Particular solutions in a convex triangle

The vertices are A(0, 0), B(9, 1) and C(0, 4), anticlockwise. Enclose the lowest eigenvalues of the continuum −∇² with hard walls.

Bounds are rounded outwards (lower ones down, upper ones up), and the relative error ε is rounded up.

In polar coordinates about a corner, with θ = 0 on the next side and continuous across the polygon, write [ν] = J_ν(1.25r) sin νθ. If ν is a multiple of 180°/angle, this vanishes on both adjacent sides. The sum u of the terms below solves −∇²u = 1.25²u exactly, and is fitted to be small on the walls. Every fit starts from an accurate finite-element estimate of the level.

corner | angle | terms | r, θ at (2, 1.5) | value there
A | 83.66° | 0.32[2.152] + 0.15[4.303] + 0.08[6.455] | 2.500, 30.5° | 0.151
B | 24.78° | 0.24[7.265] | 7.018, 14.3° | 0.078
C | 71.57° | 1.69[2.515] − 1.03[5.030] + 0.2[7.546] | 3.202, 38.7° | 0.772

side | u at its midpoint, corner by corner | proved bound on its size along the side
AB | −0.006 | 0.029
BC | −0.0063 | 0.0095
CA | 0.0035 | 0.0060

On the disc of radius 1.25 about (2, 1.5), the angular mean of u is 1.001 J₀(1.25r), whose square integrates to 1.001²π×1.25²(J₀² + J₁²), with J₀ = 0.477 and J₁ = 0.566 at the rim. So ‖u‖ ≥ 1.64. Then ε = (wall maximum)√area/‖u‖ ≤ 0.029√18/1.64 ≤ 0.076, and Moler–Payne puts a level between 1.25²/(1 ± ε), in [1.45, 1.70]. It is λ₁, since finite elements prove λ₂ ≥ 2.76. Longer sums, with the wavenumber refitted, give:

terms | relative error ε | lower | upper | time
8 | 0.050 | 1.49 | 1.66 | 60 ms
16 | 0.011 | 1.559 | 1.595 | 0.1 s
24 | 0.0034 | 1.571 | 1.583 | 0.1 s
32 | 0.0016 | 1.5741 | 1.5792 | 0.2 s
40 | 0.00079 | 1.5754 | 1.5780 | 0.2 s
48 | 0.012 | 1.557 | 1.596 | 0.3 s

With one corner left out and all 24 terms placed at the others, ε is 0.0024 without B (ν = 7.265), 0.0019 without A (ν = 2.152) and 0.00084 without C (ν = 2.515).

Higher levels are enclosed in the same way, and numbered by finite-element bounds on their neighbours.

level | the one before ≤ | the next ≥ | ε, 48 terms | enclosure
2 | 1.58 | 4.14 | 0.063 | 2.62 to 2.98
3 | 2.79 | 4.52 | 0.0022 | 4.190 to 4.210
4 | 4.21 | 5.76 | 0.0051 | 4.569 to 4.617